# Turning a rounded numerical certificate into a proof: one Se–H σ bond and one lone pair of hydrogen selenide

Hydrogen selenide (H₂Se, SMILES [SeH2]). Bond lengths in Å: Se–H2 1.44. We keep 4 electrons in 3 atom-centred combinations of RHF/def2-SVP orbitals, and freeze the other 32. They are 1 = sp(Se→H2), 2 = s(H2), 3 = p(Se).

H = Σ h_pq E_pq + ½ Σ (pq|rs) (E_pq E_rs − δ_qr E_ps), where E_pq = a†_p↑ a_q↑ + a†_p↓ a_q↓. It is defined by these rounded integrals, in units of 5 millihartree, with h_pq = h_qp and (pq|rs) = (qp|rs) = (rs|pq). Any others are zero.
h11 = −327, h22 = −313, h33 = −294, h12 = −70
(11|11) = 104, (11|22) = 81, (11|33) = 81, (22|22) = 157, (22|33) = 60, (33|33) = 84
(12|12) = 3, (13|13) = 8, (23|23) = 1
(11|12) = 5, (22|12) = 6, (33|12) = 1

Proved bounds are rounded outwards, and the gaps between them come from the printed numbers. Means, estimates and other approximate numbers below are rounded one at a time, so a list of them can miss its exact total in the last digit, and one that shows as zero may just be small.

Let E be the lowest energy of 4 electrons with total spin 0. A numerical solver can find a sum of squares that nearly equals H − L, but its output is inexact, so it proves nothing as it stands. The aim is to repair it while giving up as little of L as possible. We keep very few digits here, so that the cost of each step shows.

## A trial state

H is small enough to diagonalize numerically, so we use the ground state and its energy to choose a short trial state, allowing up to nine configurations and 30 determinants in all. For an upper bound, mix these configurations, where |↑↓2⟩ means a†_1↑ a†_2↓ a†_3↑ a†_3↓ acting on the vacuum, and so on:
φ1 = |↑↓2⟩ − |↓↑2⟩
φ2 = |202⟩
φ3 = |022⟩
φ4 = |220⟩
The determinant |↑↓2⟩ has the energy −327 − 313 − 2·294 + 84 + 81 + 2·81 + 2·60 − 8 − 1 = −790. By the Slater–Condon rules, the lower triangle of ⟨φi|H + 790|φj⟩ is
φ1: 6
φ2: −126, 44
φ3: −124, 3, 55
φ4: 0, 1, 8, 89
Take ψ = 50 φ1 + 43 φ2 + 39 φ3 − 2 φ4. Then ⟨ψ|H + 790|ψ⟩ = −836391 and ⟨ψ|ψ⟩ = 8374, so E ≤ −790 − 836391/8374 ≤ −889.87.

## The solver's answer

Let e_pqrs = E_pq E_rs − δ_qr E_ps, n_p = E_pp and T_pq = E_pq + E_qp, with numbers in place of subscripts, as in e1123, let N count the electrons, and let S² be the square of their total spin. P_pp = a_p↓ a_p↑ and P_pq = a_q↓ a_p↑ + a_p↓ a_q↑ remove singlet pairs. R_pq = (√2 a_q↑ a_p↑, a_q↓ a_p↑ + a_q↑ a_p↓, √2 a_q↓ a_p↓) removes a triplet pair. S_pq = ½ a_p† σ a_q, with σ the Pauli matrices, is a spin vector. Products of vectors are summed over their components. We give the solver a small penalty, refined over three runs, that favours using fewer operators. Here we let the solver use only one-electron operators and the adjoints of the P and R. The solver says that H − L ≈ Σ G_XY X†Y + Z, with L = −889.88, where
Z = (N − 4)(−178.7 + 56.1 n1 + 62 n2 + 29 n3 + 1.8 T12) + 5.2 S²
vanishes on the states in question. G should be positive semidefinite, which would make the first part a sum of squares. It has these blocks, shown by their lower triangles.

Block 1:
P11†: 3.1
P22†: 3.7, 4.5
P33†: 10.3, 12.3, 34
P12†: 2.6, 3.1, 8.7, 2.2

Block 2:
R12†: 21.5

Block 3:
n1: 23.6
E12: −19.4, 16
E21: 17.7, −14.6, 13.3
n2: −21.5, 17.7, −16.1, 19.6
n3: −1, 0.8, −0.7, 0.9, 0

Block 4:
E13: 0.4
E23: 0.3, 0.3
E31: −1.1, −1.2, 11.2
E32: −2.4, −1.9, 0.2, 21.3

Block 5:
S11: 33.7
S12: −26.8, 21.4
S21: 23.8, −18.9, 16.8
S22: −7.9, 6.3, −5.5, 1.8
S33: −1.8, 1.5, −1.3, 0.4, 0.1

Block 6:
S13: 0.7
S23: 0.6, 0.4
S31: 0.1, 0.1, 0
S32: 6.6, 5.1, 1.1, 59.4

## What is wrong with it

First, the identity isn't exact. To find the error ε = H − L − Z − Σ G X†Y, put everything in normal order, using
P_pr†P_qs = e_pqrs + e_psrq, halved for each P with two equal indices
R_pr†R_qs = e_pqrs − e_psrq
E_qp†E_rs = e_pqrs + δ_qr E_ps
S_qp†S_rs = ¾ δ_qr E_ps − ¼ e_pqrs − ½ e_psrq
The adjoints of P and R give the same two-electron terms, along with one-electron terms and constants from their commutators. An operator and its adjoint have the same mean in a real state, so we count them together. For example, here are a few coefficients in H, less those in Z and in each block that has them:
e1122: 81 − 115.5 − 2.2 − 21.5 + 43 + 15.15 = −0.05
e1221: 3 + 5.2 − 2.2 + 21.5 − 29.3 + 1.65 = −0.15
e2222: 78.5 − 58.1 − 2.25 − 19.6 + 1.35 = −0.1
e2233: 60 − 88.4 − 1.8 + 0.2 + 29.9 = −0.1
e2332: 1 + 5.2 − 21.6 + 0.4 + 14.95 = −0.05
Altogether,
ε = 0.08 − 0.075 E11 − 0.4 E12 + 0.15 E22 + 0.2 E33 − 0.075 e1111 + 0.1 e1112 − 0.05 e1122 − 0.05 e1133 + 0.15 e1212 − 0.15 e1221 + 0.2 e1222 + 0.05 e1313 − 0.15 e1323 − 0.025 e1331 + 0.05 e1332 − 0.1 e2222 − 0.1 e2233 + 0.15 e2323 − 0.05 e2332 − 0.025 e3333

Second, an optimal G has eigenvalues at zero, and rounding pushes some of them below it. The blocks' lowest eigenvalues, rounded down and checked exactly, are −0.065, 21.5, −0.065, −0.014, −0.093 and −0.076.

## The crudest repair

The mean of each E is at most 2 in size, and that of each e at most 4. Adding up the sizes of the coefficients gives ε ≥ 0.08 − 2·0.825 − 4·1.475 = −7.47. A block whose lowest eigenvalue is −η is at least −η Σ X†X, and each X†X is at most its largest eigenvalue:
block 1: Σ X†X ≤ 1 + 1 + 1 + 2 = 5
block 3: Σ X†X ≤ 4 + 2 + 2 + 4 + 4 = 16
block 4: Σ X†X ≤ 2 + 2 + 2 + 2 = 8
block 5: Σ X†X ≤ 0.75 + 1.5 + 1.5 + 0.75 + 0.75 = 5.25
block 6: Σ X†X ≤ 1.5 + 1.5 + 1.5 + 1.5 = 6
So E ≥ −889.88 − 7.47 − 5·0.065 − 16·0.065 − 8·0.014 − 5.25·0.093 − 6·0.076 = −899.77125.

## Using the number of pairs

That allows every term of ε to be as bad as the limits of 2 and 4 permit, all at once, although its mean in ψ is only about −0.16. A better way is to treat ε like a Hamiltonian. For a fixed number of particles it is a constant plus a sum over pairs, with its one-particle part shared among each particle's partners. So it is at least that constant, plus the number of singlet pairs times the lowest singlet eigenvalue of that two-particle matrix, and the same for triplets. Here the electrons form 3 singlet and 3 triplet pairs, and the 2 holes 1 and 0. With the eigenvalues rounded down,
by electrons, ε ≥ 0.08 − 3·0.344 − 3·0.054 = −1.114
by holes, ε ≥ −0.12 − 0.212 = −0.332

The same method applies to the sum of the terms −η Σ X†X, whose mean in ψ is about −1.04. By electrons, it is at least −0.325 − 3·0.261 − 3·0.075 = −1.333. By holes, it is at least −0.78 − 0.282 = −1.062. So E ≥ −889.88 − 0.332 − 1.062 = −891.274.

## Letting the pair blocks absorb the errors

An error only matters in the directions where G is nearly zero. Elsewhere G can absorb it for nothing. The blocks of P and R are themselves a two-particle matrix for electrons, and those of their adjoints are one for holes. So add ε, and the terms −η Σ X†X of all the other blocks, to one of these before taking its lowest eigenvalues.
With blocks 1 and 2, by holes, the sum is at least −0.9 − 0.205 = −1.105.
So E ≥ −889.88 − 1.105 = −890.985.

## Raising only the cheap diagonal entries

Adding η to every diagonal entry of a block costs η times the mean of Σ X†X. It may be cheaper to raise only the entries that its negative directions need, and among those to prefer an X†X with a small mean in ψ.
In block 3 the means are about 1.48, 1.56, 1.64, 1.33 and 4.00. Adding 0.01 for n1, 0.12 for E21, 0.06 for n2 and 0.07 for n3 makes it positive.
In block 4 the means are about 0.96, 1.04, 0.00 and 0.00. Adding 0.01 for E13 and 0.03 for E23 makes it positive.
In block 5 the means are about 0.45, 0.27, 0.33, 0.45 and 0.00. Adding 0.02 for S11, 0.1 for S21, 0.12 for S22 and 0.07 for S33 makes it positive.
In block 6 the means are about 0.72, 0.78, 0.00 and 0.00. Adding 0.08 for S13, 0.08 for S23 and 0.09 for S31 makes it positive.
With these in place of the terms in η, the sum by holes is at least −0.68 − 0.368 = −1.048. So E ≥ −889.88 − 1.048 = −890.928.

## Writing out the squares instead

Another way to make a block positive is to write it as explicit squares. Complete the square on its largest diagonal entry, round the coefficients, and repeat until only rounding errors are left. Squares are positive however they are rounded, and what is left of the block joins ε.
block 3: 23.6|n1 − 0.82 E12 + 0.75 E21 − 0.91 n2 − 0.04 n3|²
block 4: 21.3|E32 − 0.11 E13 − 0.09 E23 + 0.01 E31|² + 11.2|E31 − 0.1 E13 − 0.11 E23|²
block 5: 33.7|S11 − 0.8 S12 + 0.71 S21 − 0.23 S22 − 0.05 S33|²
block 6: 59.4|S32 + 0.11 S13 + 0.09 S23 + 0.02 S31|²
With no terms in η, the sum by holes is then at least −0.356 − 0.948 = −1.304. So E ≥ −889.88 − 1.304 = −891.184.

## What each repair costs

| repair | loss from L, in millihartree |
| --- | --- |
| adding up the sizes | 49.5 |
| counting pairs | 6.97 |
| absorbing the errors | 5.53 |
| raising only the cheap entries | 5.24 |
| writing out the squares | 6.52 |

## Result

So, rounding outwards, −890.93 ≤ E ≤ −889.87 is proved for this Hamiltonian. The window is 1.06 wide (about 5.3 millihartree). Diagonalizing in floating point gives E ≈ −889.88, which isn't part of the proof.

# The same method for 4 electrons in 4 orbitals of V(CO)₃⁺ with its V–C6 bond stretched to 3.35 Å

V(CO)₃⁺, trigonal planar at the metal, with its V–C6 bond stretched from 1.92 to 3.35 Å. It lies in the yz plane. We keep 4 electrons in 4 localized ROHF/6-31G orbitals of the triplet, and freeze the other 60. Filled in the mean field: 1 = dxy(V). Half filled: 2 = d(V), 3 = dxz(V). Empty: 4 = dyz(V). Only the repulsion integrals that round to at least 20 millihartree in size are kept, and the mean field of the others is included in h.

H = Σ h_pq E_pq + ½ Σ (pq|rs) (E_pq E_rs − δ_qr E_ps), where E_pq = a†_p↑ a_q↑ + a†_p↓ a_q↓. It is defined by these rounded integrals, in units of 10 millihartree, with h_pq = h_qp and (pq|rs) = (qp|rs) = (rs|pq). Any others are zero.
h11 = −212, h22 = −215, h33 = −228, h44 = −224
(11|11) = 55, (11|22) = 52, (11|33) = 56, (11|44) = 57, (22|22) = 58, (22|33) = 59, (22|44) = 60, (33|33) = 69, (33|44) = 64, (44|44) = 70
(12|12) = 2, (13|13) = 2, (14|14) = 2, (23|23) = 2, (34|34) = 3

Let E be the lowest energy of 4 electrons with total spin 1.

## A trial state

H is small enough to diagonalize numerically, so we use the ground state and its energy to choose a short trial state, allowing up to nine configurations and 30 determinants in all. For an upper bound, mix these configurations, where |2↑↑0⟩ means a†_1↑ a†_1↓ a†_2↑ a†_3↑ acting on the vacuum, and so on:
φ1 = |2↑↑0⟩
φ2 = |0↑↑2⟩
The determinant |2↑↑0⟩ has the energy −2·212 − 215 − 228 + 55 + 2·52 + 2·56 + 59 − 2 − 2 − 2 = −543. By the Slater–Condon rules, the lower triangle of ⟨φi|H + 543|φj⟩ is
φ1: 0
φ2: 2, 24
Take ψ = 10 φ1 − φ2. Then ⟨ψ|H + 543|ψ⟩ = −16 and ⟨ψ|ψ⟩ = 101, so E ≤ −543 − 16/101 ≤ −543.15.

## The solver's answer

Here we let the solver use only one-electron operators and the P and R. The solver says that H − L ≈ Σ G_XY X†Y + Z, with L = −544.04, where
Z = (N − 4)(−135 + 25.4 n1 + 26.7 n2 + 31 n3 + 30.8 n4) − 1.9(S² − 2)
vanishes on the states in question. G should be positive semidefinite, which would make the first part a sum of squares. It has these blocks, shown by their lower triangles.

Block 1:
P11: 0.6
P22: 0.8, 1.6
P33: 1.3, 1.9, 2.9
P44: 2, 0, 3, 14.6

Block 2:
P34: 1

Block 3:
R24: 1.7

Block 4:
n1: 0.3
n2: −0.1, 0
n3: −0.4, 0.1, 0.6
n4: −0.1, 0, 0.1, 0

Block 5:
E12: 0.4
E21: 0.2, 0.1

Block 6:
E13: 0.3
E31: 0.1, 0

Block 7:
E14: 0.1

Block 8:
S12: 1.4
S21: −0.6, 0.2

Block 9:
S13: 1
S31: −0.3, 0.1

Block 10:
S22: 0
S33: 0, 0
S44: 0.1, −0.1, 6

Block 11:
S24: 0.2

## What is wrong with it

First, the identity isn't exact.
For example, here are a few coefficients in H, less those in Z and in each block that has them:
e1111: 27.5 − 26.825 − 0.3 − 0.3 = 0.075
e1212: 2 − 0.8 − 0.4 − 0.9 = −0.1
e2442: −1.9 + 1.7 + 0.1 + 0.05 = −0.05
e3333: 34.5 − 32.425 − 1.45 − 0.6 = 0.025
e4444: 35 − 32.225 − 7.3 + 4.5 = −0.025
Altogether,
ε = 0.24 + 0.075 E22 − 0.225 E33 + 0.075 E44 + 0.075 e1111 − 0.05 e1122 + 0.05 e1144 − 0.1 e1212 + 0.05 e1313 + 0.075 e1331 + 0.075 e2222 + 0.15 e2233 + 0.1 e2323 + 0.1 e2332 − 0.05 e2442 + 0.025 e3333 − 0.025 e4444

Second, an optimal G has eigenvalues at zero, and rounding pushes some of them below it. The blocks' lowest eigenvalues, rounded down and checked exactly, are −0.062, 1, 1.7, −0.058, 0, −0.031, 0.1, −0.049, 0.009, −0.004 and 0.2.

## The crudest repair

Adding up the sizes of the coefficients gives ε ≥ 0.24 − 2·0.375 − 4·0.925 = −4.21. A block whose lowest eigenvalue is −η is at least −η Σ X†X, and each X†X is at most its largest eigenvalue:
block 1: Σ X†X ≤ 1 + 1 + 1 + 1 = 4
block 4: Σ X†X ≤ 4 + 4 + 4 + 4 = 16
block 6: Σ X†X ≤ 2 + 2 = 4
block 8: Σ X†X ≤ 1.5 + 1.5 = 3
block 10: Σ X†X ≤ 0.75 + 0.75 + 0.75 = 2.25
So E ≥ −544.04 − 4.21 − 4·0.062 − 16·0.058 − 4·0.031 − 3·0.049 − 2.25·0.004 = −549.706.

## Using the number of pairs

That allows every term of ε to be as bad as the limits of 2 and 4 permit, all at once, although its mean in ψ is only about 0.12. A better way is to treat ε like a Hamiltonian. Here the electrons form 2 singlet and 4 triplet pairs, and the 4 holes 2 and 4. With the eigenvalues rounded down,
by electrons, ε ≥ 0.24 − 2·0.152 − 4·0.15 = −0.664
by holes, ε ≥ 0.74 − 2·0.234 − 4·0.2 = −0.528

The same method applies to the sum of the terms −η Σ X†X, whose mean in ψ is about −0.48. By electrons, it is at least −2·0.262 − 4·0.064 = −0.78. By holes, it is at least −1.176 − 2·0.066 + 4·0.132 = −0.78. So E ≥ −544.04 − 0.528 − 0.78 = −545.348.

## Letting the pair blocks absorb the errors

The blocks of P and R are themselves a two-particle matrix for electrons, and those of their adjoints are one for holes. So add ε, and the terms −η Σ X†X of all the other blocks, to one of these before taking its lowest eigenvalues.
With blocks 1, 2 and 3, by electrons, the sum is at least 0.24 − 2·0.255 − 4·0.161 = −0.914.
So E ≥ −544.04 − 0.914 = −544.954.

## Raising only the cheap diagonal entries

In block 4 the means are about 3.96, 1.00, 1.00 and 0.04. Adding 0.08 for n2 and 0.18 for n4 makes it positive.
In block 6 the means are about 0.01 and 0.99. Adding 0.04 for E31 makes it positive.
In block 8 the means are about 0.01 and 0.74. Adding 0.03 for S12 and 0.06 for S21 makes it positive.
In block 10 the means are about 0.75, 0.75 and 0.00. Adding 0.01 for S22 and 0.01 for S33 makes it positive.
With these in place of the terms in η, the sum by electrons is at least 0.24 − 2·0.166 − 4·0.141 = −0.656. So E ≥ −544.04 − 0.656 = −544.696.

## Writing out the squares instead

block 4: 0.6|n3 − 0.67 n1 + 0.17 n2 + 0.17 n4|²
block 6: 0.3|E13 + 0.33 E31|²
block 8: 1.4|S12 − 0.43 S21|²
block 10: 6|S44 + 0.02 S22 − 0.02 S33|²
With no terms in η, the sum by electrons is then at least 0.24 − 2·0.087 − 4·0.13 = −0.454. So E ≥ −544.04 − 0.454 = −544.494.

## What each repair costs

| repair | loss from L, in millihartree |
| --- | --- |
| adding up the sizes | 56.7 |
| counting pairs | 13.1 |
| absorbing the errors | 9.14 |
| raising only the cheap entries | 6.56 |
| writing out the squares | 4.54 |

## Result

So, rounding outwards, −544.50 ≤ E ≤ −543.15 is proved for this Hamiltonian. The window is 1.35 wide (about 14 millihartree). Diagonalizing in floating point gives E ≈ −543.17, which isn't part of the proof.

# The same method for the out-of-plane π electrons of the radical cation of hydrazoic acid

HN₃⁺, the radical cation of hydrazoic acid (SMILES N=[N+]=[N-], with its heavy atoms numbered from the left). Bond lengths in Å: N1–N2 1.17; N2–N3 1.13. We keep 3 electrons in 3 localized ROHF/cc-pVDZ orbitals of the doublet, and freeze the other 18. Filled in the mean field: 1 = π(N2–N3). Half filled: 2 = p(N1) − p(N3). Empty: 3 = π*(N1–N2–N3).

H = Σ h_pq E_pq + ½ Σ (pq|rs) (E_pq E_rs − δ_qr E_ps), where E_pq = a†_p↑ a_q↑ + a†_p↓ a_q↓. It is defined by these rounded integrals, in millihartree, with h_pq = h_qp and (pq|rs) = (qp|rs) = (rs|pq). Any others are zero.
h11 = −1937, h22 = −1532, h33 = −1316, h12 = −40, h13 = 131, h23 = 17
(11|11) = 563, (11|22) = 406, (11|33) = 523, (22|22) = 536, (22|33) = 408, (33|33) = 555
(12|12) = 86, (13|13) = 128, (23|23) = 111
(11|12) = −35, (11|13) = −92, (11|23) = −19, (22|12) = 75, (22|13) = 5, (22|23) = 86, (33|12) = −61, (33|13) = −16, (33|23) = −63
(12|13) = −22, (12|23) = 89, (13|23) = −44

Let E be the lowest energy of 3 electrons with total spin 1/2.

## A trial state

H is small enough to diagonalize numerically, so we use the ground state and its energy to choose a short trial state, allowing up to nine configurations and 30 determinants in all. For an upper bound, mix these configurations, where |2↑0⟩ means a†_1↑ a†_1↓ a†_2↑ acting on the vacuum, and so on:
φ1 = |2↑0⟩
φ2 = |↑↑↓⟩ − 2|↑↓↑⟩ + |↓↑↑⟩
φ3 = |0↑2⟩
φ4 = |20↑⟩
φ5 = |↑20⟩
φ6 = |↑02⟩
φ7 = |02↑⟩
The determinant |2↑0⟩ has the energy −2·1937 − 1532 + 563 + 2·406 − 86 = −4117. By the Slater–Condon rules, the lower triangle of ⟨φi|H + 4117|φj⟩ is
φ1: 0
φ2: −267, 3837
φ3: 128, 267, 1213
φ4: 1, 408, 22, 408
φ5: 0, 318, 44, −89, 378
φ6: 44, −195, −118, −23, 111, 1021
φ7: 22, −54, −40, 86, 52, −89, 978
Take ψ = 50 φ1 + 4 φ2 − 6 φ3 − 4 φ4 − 3 φ5 − 2 φ6 − φ7. Then ⟨ψ|H + 4117|ψ⟩ = −106100 and ⟨ψ|ψ⟩ = 2662, so E ≤ −4117 − 106100/2662 ≤ −4156.8.

## The solver's answer

The solver says that H − L ≈ Σ G_XY X†Y + Z, with L = −4159.2, where
Z = (N − 3)(−1295 + 256 n1 + 227 n2 + 224 n3 + 5 T12 − 16 T13 + 34 T23) + 39(S² − 0.75)
vanishes on the states in question. G should be positive semidefinite, which would make the first part a sum of squares. It has these blocks, shown by their lower triangles.

Block 1:
P11: 4
P22: 9, 27
P33: 22, 61, 140
P12: −4, −10, −24, 4
P13: −9, 6, −8, 7, 184
P23: −7, −28, −59, 9, −39, 34

Block 2:
P11†: 82
P22†: 32, 12
P33†: 9, 3, 1
P12†: −4, −1, 0, 0
P13†: −92, −36, −10, 4, 103
P23†: −10, −4, −1, 0, 11, 1

Block 3:
n1: 14
E12: −30, 123
E13: 0, −20, 6
E21: −6, 23, −3, 4
n2: −28, 63, −1, 12, 59
E23: −34, 114, −14, 21, 71, 112
E31: 1, −6, 1, −1, −2, −5, 0
E32: −5, 27, −6, 5, 10, 24, −2, 7
n3: 13, −30, 0, −6, −28, −33, 1, −5, 13

Block 4:
S11: 3
S12: −4, 6
S13: −36, 53, 493
S22: 5, −8, −73, 11
S23: −1, 1, 9, −1, 0
S31: 5, −7, −63, 9, −1, 8
S32: −1, 1, 13, −2, 0, −2, 0
S33: 2, −3, −25, 4, 0, 3, −1, 1

## What is wrong with it

First, the identity isn't exact.
For example, here are a few coefficients in H, less those in Z and in each block that has them:
e1123: −38 − 68 − 14 − 8 + 78 + 52 = 2
e1133: 523 − 460.5 − 184 − 103 − 26 + 251.5 = 1
e1233: −122 − 10 + 78 − 22 + 72 + 5.5 = 1.5
e2223: 172 − 68 + 56 + 8 − 162 − 4.5 = 1.5
e2233: 408 − 431.5 − 34 − 1 + 56 + 2 = −0.5
Altogether,
ε = 0.45 − 0.5 E11 + E12 − 0.5 E13 − E22 − 0.5 E23 + 1.25 E33 + 2 e1112 + 1.5 e1113 + 2 e1123 + e1133 − e1212 − 2.5 e1213 + 0.5 e1221 + 0.5 e1223 + 0.5 e1231 + 1.5 e1232 + 1.5 e1233 + 0.5 e1313 − e1322 + 1.25 e1331 + 0.5 e1332 + e1333 + 1.5 e2223 − 0.5 e2233 − e2323 + 0.5 e2333

Second, an optimal G has eigenvalues at zero, and rounding pushes some of them below it. The blocks' lowest eigenvalues, rounded down and checked exactly, are −0.82, −1.2, −1.44 and −1.16.

## The crudest repair

Adding up the sizes of the coefficients gives ε ≥ 0.45 − 2·4.75 − 4·22.25 = −98.05. A block whose lowest eigenvalue is −η is at least −η Σ X†X, and each X†X is at most its largest eigenvalue:
block 1: Σ X†X ≤ 1 + 1 + 1 + 2 + 2 + 2 = 9
block 2: Σ X†X ≤ 1 + 1 + 1 + 2 + 2 + 2 = 9
block 3: Σ X†X ≤ 4 + 2 + 2 + 2 + 4 + 2 + 2 + 2 + 4 = 24
block 4: Σ X†X ≤ 0.75 + 1.5 + 1.5 + 0.75 + 1.5 + 1.5 + 1.5 + 0.75 = 9.75
So E ≥ −4159.2 − 98.05 − 9·0.82 − 9·1.2 − 24·1.44 − 9.75·1.16 = −4321.3.

## Using the number of pairs

That allows every term of ε to be as bad as the limits of 2 and 4 permit, all at once, although its mean in ψ is only about −2.2. A better way is to treat ε like a Hamiltonian. Here the electrons form 1.5 singlet and 1.5 triplet pairs, and the 3 holes 1.5 and 1.5. With the eigenvalues rounded down,
by electrons, ε ≥ 0.45 − 1.5·3.08 − 1.5·1.81 = −6.885
by holes, ε ≥ −1.55 − 1.5·3.04 − 1.5·1.18 = −7.88

The same method applies to the sum of the terms −η Σ X†X, whose mean in ψ is about −20.6. By electrons, it is at least −10.8 − 1.5·8.95 + 1.5·0.13 = −24.03. By holes, it is at least −24.66 − 1.5·4.33 + 1.5·4.75 = −24.03. So E ≥ −4159.2 − 6.885 − 24.03 = −4190.115.

## Letting the pair blocks absorb the errors

The blocks of P and R are themselves a two-particle matrix for electrons, and those of their adjoints are one for holes. So add ε, and the terms −η Σ X†X of all the other blocks, to one of these before taking its lowest eigenvalues.
With block 1, by electrons, the sum is at least −10.35 − 1.5·9.29 − 1.5·1.57 = −26.64.
With block 2, by holes, the sum is at least −26.21 − 1.5·3.73 + 1.5·3.67 = −26.3.
So E ≥ −4159.2 − 26.3 = −4185.5.
We try the remaining repairs only by holes.

## Raising only the cheap diagonal entries

In block 1 the means are about 0.95, 0.00, 0.02, 1.00, 0.01 and 0.07. Adding 0.1 for P11, 0.6 for P22, 0.1 for P33, 0.4 for P12 and 2 for P23 makes it positive.
In block 3 the means are about 3.82, 0.07, 0.03, 1.01, 1.00, 0.08, 1.89, 1.00 and 0.10. Adding 5.1 for E13, 0.8 for E21, 3.4 for E23, 1 for E31, 0.8 for E32 and 1.3 for n3 makes it positive.
In block 4 the means are about 0.03, 0.02, 0.04, 0.74, 0.02, 1.43, 0.71 and 0.03. Adding 0.4 for S11, 1.9 for S12, 0.3 for S22, 1.8 for S23, 0.9 for S31, 1.1 for S32 and 1.9 for S33 makes it positive.
With these in place of the terms in η, the sum by holes is at least −12.35 − 1.5·8.74 − 1.5·2.49 = −29.195. So E ≥ −4159.2 − 29.195 = −4188.395.

## Writing out the squares instead

block 1: 184|P13 − 0.05 P11 + 0.03 P22 − 0.04 P33 + 0.04 P12 − 0.21 P23|² + 140|P33 + 0.15 P11 + 0.44 P22 − 0.17 P12 − 0.43 P23|²
block 3: 123|E12 − 0.24 n1 − 0.16 E13 + 0.19 E21 + 0.51 n2 + 0.93 E23 − 0.05 E31 + 0.22 E32 − 0.24 n3|² + 27|n2 − 0.48 n1 + 0.33 E13 + 0.47 E23 + 0.04 E31 − 0.14 E32 − 0.48 n3|²
block 4: 493|S13 − 0.07 S11 + 0.11 S12 − 0.15 S22 + 0.02 S23 − 0.13 S31 + 0.03 S32 − 0.05 S33|²
With no terms in η, the sum by holes is then at least −3.0212 − 1.5·2.29 − 1.5·0.74 = −7.5662. So E ≥ −4159.2 − 7.5662 = −4166.7662.

## What each repair costs

| repair | loss from L, in millihartree |
| --- | --- |
| adding up the sizes | 162 |
| counting pairs | 30.9 |
| absorbing the errors | 26.3 |
| raising only the cheap entries | 29.2 |
| writing out the squares | 7.57 |

## Result

So, rounding outwards, −4166.8 ≤ E ≤ −4156.8 is proved for this Hamiltonian. The window is 10.0 millihartree wide. Diagonalizing in floating point gives E ≈ −4157.5, which isn't part of the proof.